He⁺ in a harmonic wire, m = 1: a moment bootstrap for the energy, and which identities to add

An electron moves at distance r from a charge 2 fixed at the origin, and at distance ρ from the z axis. A harmonic trap centred on the origin has frequency 0 along z and 1.5 across. E is the lowest level with angular momentum 1 about the z axis. In atomic units
  H = −∇²/2 + V, with V = 9ρ²/8 − 2/r.
A large variational calculation gives E ≈ 1.36701 (computed), and the continuum for this symmetry starts at 3. The task is to prove a lower bound without a basis set.

The configurations are 0 ≤ ρ ≤ r. The lowest state is unique and has no nodes beyond those that its symmetry forces, so it is χ times a function of r and ρ, where χ = x + iy. As ∇²χ = 0, ∇²(χf) = χΔf, where Δf = ∇²f + 2∇χ·∇f/χ. Then
  |∇r|² = 1, |∇ρ|² = 1, ∇r·∇ρ = ρ/r, Δr = 4/r, Δρ = 3/ρ.

Let ψ be the lowest state, ⟨X⟩ the mean of X with weight |ψ|², and g = ∇ ln(ψ/χ). For any function f, ⟨f(H − E)⟩ = 0, which after integrating by parts reads
  ⟨f|g|²/2 + f(V − E) − Δf/4⟩ = 0.
For any vector field Y, integrating by parts gives
  ⟨Y·g + div Y/2⟩ = 0,
where div includes the weight |χ|², so that div(h∇v) = ∇h·∇v + hΔv. Here Y and ∇f must stay bounded near the charges, have no jumps, and grow at most like a power, so that no boundary term is left. The bootstrap keeps a few of these identities, forgets that they come from a wave function, and allows any probability distribution of the configuration and of g that satisfies them. The bound is the lowest energy of any allowed distribution. An identity that this distribution already satisfies can't improve it alone. One that it violates may not either, if other distributions tie with it. To prove a bound, add the identities with multipliers, so that f and Y become sums, and κ multiplies the virial theorem, ⟨|g|²/2 − V′/2⟩ = 0, where V′ is the derivative of V with respect to a dilation, which multiplies each term by its degree in length. Completing the square in g gives
  ⟨f(V − E) − κV′/2 − Δf/4 + div Y/2 − |Y|²/(2(f + κ))⟩ ≤ 0, provided that f ≥ 0 and f + κ ≥ 0.
So if the function in these brackets is nowhere negative with E₀ in place of E, then (E − E₀)⟨f⟩ ≥ 0, and E ≥ E₀. “Proved” means that this was verified rigorously for all configurations by Bernstein subdivision. Proved bounds are rounded down, and the gaps and their percentages come from the bounds and E as printed. Limits are for ε → 0⁺, and a vanishing probability can still add to a mean that is large there. The distributions are rounded, so they meet even the kept identities only to within about 3% of their terms.

Each round scans a list of 17 simple identities for single additions, taking each f with its matching Y. It also looks for groups, by adding all the identities up to some degree and, if they gain, dropping the least useful in turn. It sets aside additions that gain too little, are numerically doubtful, or would bring more than 6 new identities or 17 in all. Of the rest it keeps the one with the largest estimate of ln(old gap/new gap)/(n + 1), even if another has a better bound. Here n is the number of identities added, and the gap is to the computed E. Any other additions shown are picked afterwards, and only if their bounds are worse and don't nearly tie. The tests on the distributions also come afterwards, and play no part in the choice.

Start with (1) and (2):
  (1) f = 1: ⟨|g|²⟩/2 + 9⟨ρ²⟩/8 − 2⟨1/r⟩ − E = 0.
  (2) Y = ∇r: ⟨∇r·g⟩ + 2⟨1/r⟩ = 0.
With f = 1 and Y = ∇r, E ≥ −0.5 is proved, which leaves a gap of 1.9 to the computed E.
The allowed distribution with the lowest energy is about this one (computed), which no wave function has:
  probability 0.5 at r = 1/ε, ρ = 0 (far away, along the axis), with g = −∇r
  probability 0.5 at r = 1, ρ = 0 (along the axis), with g = −∇r

Round 1. Some of the candidate identities, tested on this distribution with E = −0.5:
  (3) The virial theorem, from ⟨[H, G]⟩ = 0 for the generator G of dilations: ⟨|g|²⟩/2 − ⟨1/r⟩ − 9⟨ρ²⟩/8 = 0.
    Here the left side is 0.500 − 0.500 + 0 ≈ 0.000.
  (4) Y = ρ∇ρ: ⟨ρ∇ρ·g⟩ + 2 = 0.
    Here the left side is 0 + 2.00 ≈ 2.00.
  (5) f = r: ⟨r|g|²⟩/2 − ⟨1/r⟩ − 2 + 9⟨rρ²⟩/8 − E⟨r⟩ = 0.
    Here the left side tends to +∞.
  (6) Y = r∇r: ⟨r∇r·g⟩ + 5/2 = 0.
    Here the left side tends to −∞.
Adding identities to those kept so far would give (computed):
  (3): no gain (meaning under about 1% of what is left to gain)
  (4): E ≥ 1.12
  (5) and (6): no gain
Keep (4). With f = 1 and Y = 1.1∇r + ρ∇ρ, E ≥ 1.11 is proved, which leaves a gap of 0.26.
The allowed distribution with the lowest energy is about this one (computed), which no wave function has:
  probability 1 at r = 0.98, ρ = 0.98 (perpendicular to the axis), with g = −1.1∇r − 0.98∇ρ

Round 2. Some of the candidate identities, tested on this distribution with E = 1.11:
  (7) f = ρ²: ⟨ρ²|g|²⟩/2 − 2 − 2⟨ρ²/r⟩ + 9⟨ρ⁴⟩/8 − E⟨ρ²⟩ = 0.
    Here the left side is 2.08 − 2.00 − 1.96 + 1.04 − 1.07 ≈ −1.91.
  (8) Y = ρ²∇r: ⟨ρ²∇r·g⟩ + 3⟨ρ²/r⟩ = 0.
    Here the left side is −2.00 + 2.94 ≈ 0.94.
  (3) as above.
    Here the left side is 2.16 − 1.02 − 1.08 ≈ 0.06.
  (5) as above.
    Here the left side is 2.12 − 1.02 − 2.00 + 1.06 − 1.09 ≈ −0.93.
  (6) as above.
    Here the left side is −2.04 + 2.50 ≈ 0.46.
Adding identities to those kept so far would give (computed):
  (7) and (8): E ≥ 1.309
  (3): no gain
  (5) and (6): no gain
Keep (7) and (8). Leaving one of them out would give, for example (computed):
  (7) alone: no gain
With f = 1 + 0.054ρ² and Y = (1.002 + 0.32ρ²)∇r + 0.96ρ∇ρ, E ≥ 1.309 is proved, which leaves a gap of 0.058.
The allowed distribution with the lowest energy is about this one (computed), which no wave function has:
  probability 0.55 at r = 1.3, ρ = 1.3 (perpendicular to the axis), with g = −1.41∇r − 1.14∇ρ
  probability 0.24 at r = 0.43, ρ = 0.43 (perpendicular to the axis), with g = −1.05∇r − 0.409∇ρ
  probability 0.21 at r = 1/ε, ρ = 0 (far away, along the axis), with g = −∇r

Round 3. Some of the candidate identities, tested on this distribution with E = 1.309:
  (5) as above.
    Here the left side tends to −∞.
  (6) as above.
    Here the left side tends to −∞.
  (3) as above.
    Here the left side is 2.15 − 0.98 − 1.10 ≈ 0.07.
  (9) Y = rρ∇ρ: ⟨rρ∇ρ·g⟩ + 2⟨r⟩ + ⟨ρ²/r⟩/2 = 0.
    Here the left side tends to +∞.
  (10) f = r²: ⟨r²|g|²⟩/2 − 5/2 − 2⟨r⟩ + 9⟨r²ρ²⟩/8 − E⟨r²⟩ = 0.
    Here the left side tends to −∞.
  (11) Y = r²∇r: ⟨r²∇r·g⟩ + 3⟨r⟩ = 0.
    Here the left side tends to −∞.
Adding identities to those kept so far would give (computed):
  (5) and (6): no gain
  (3): E ≥ 1.311
  (10) and (11): no gain
  (3), (5), (6) and (9): E ≥ 1.358
Keep (3), (5), (6) and (9). Leaving one of them out would give, for example (computed):
  (3), (5) and (6) alone: E ≥ 1.311
  (5), (6) and (9) alone: E ≥ 1.346
With f = 1 + 0.6467r, Y = (1.422 + 1.171r − 0.007ρ²)∇r + (0.245ρ + 0.97rρ)∇ρ and κ = 0.17, E ≥ 1.3578 is proved, which leaves a gap of 0.0092.

Round 4. Some of the candidate identities:
  (12) f = rρ²: ⟨rρ²|g|²⟩/2 − 2⟨r⟩ − 2⟨ρ²/r⟩ − 2⟨ρ²⟩ + 9⟨rρ⁴⟩/8 − E⟨rρ²⟩ = 0.
  (13) Y = rρ²∇r: ⟨rρ²∇r·g⟩ + 7⟨ρ²⟩/2 = 0.
  (14) f = r³: ⟨r³|g|²⟩/2 − 9⟨r⟩/2 − 2⟨r²⟩ + 9⟨r³ρ²⟩/8 − E⟨r³⟩ = 0.
  (15) Y = r³∇r: ⟨r³∇r·g⟩ + 7⟨r²⟩/2 = 0.
Adding identities to those kept so far would give (computed):
  (12) and (13): E ≥ 1.3636
  (14) and (15): no gain
Keep (12) and (13). Leaving one of them out would give, for example (computed):
  (12) alone: E ≥ 1.3593
With f = 1 + 0.891r + 0.0753ρ² + 0.012rρ², Y = (1.5991 + 1.335r + 0.084ρ² + 0.2rρ²)∇r + (0.458ρ + 1.12rρ)∇ρ and κ = 0.3, E ≥ 1.3634 is proved, which leaves a gap of 0.0036.
One more round was tried, but did not end in a better proved bound.

With 11 identities, the gap is 0.19% of the first one, and 0.22% of the binding energy.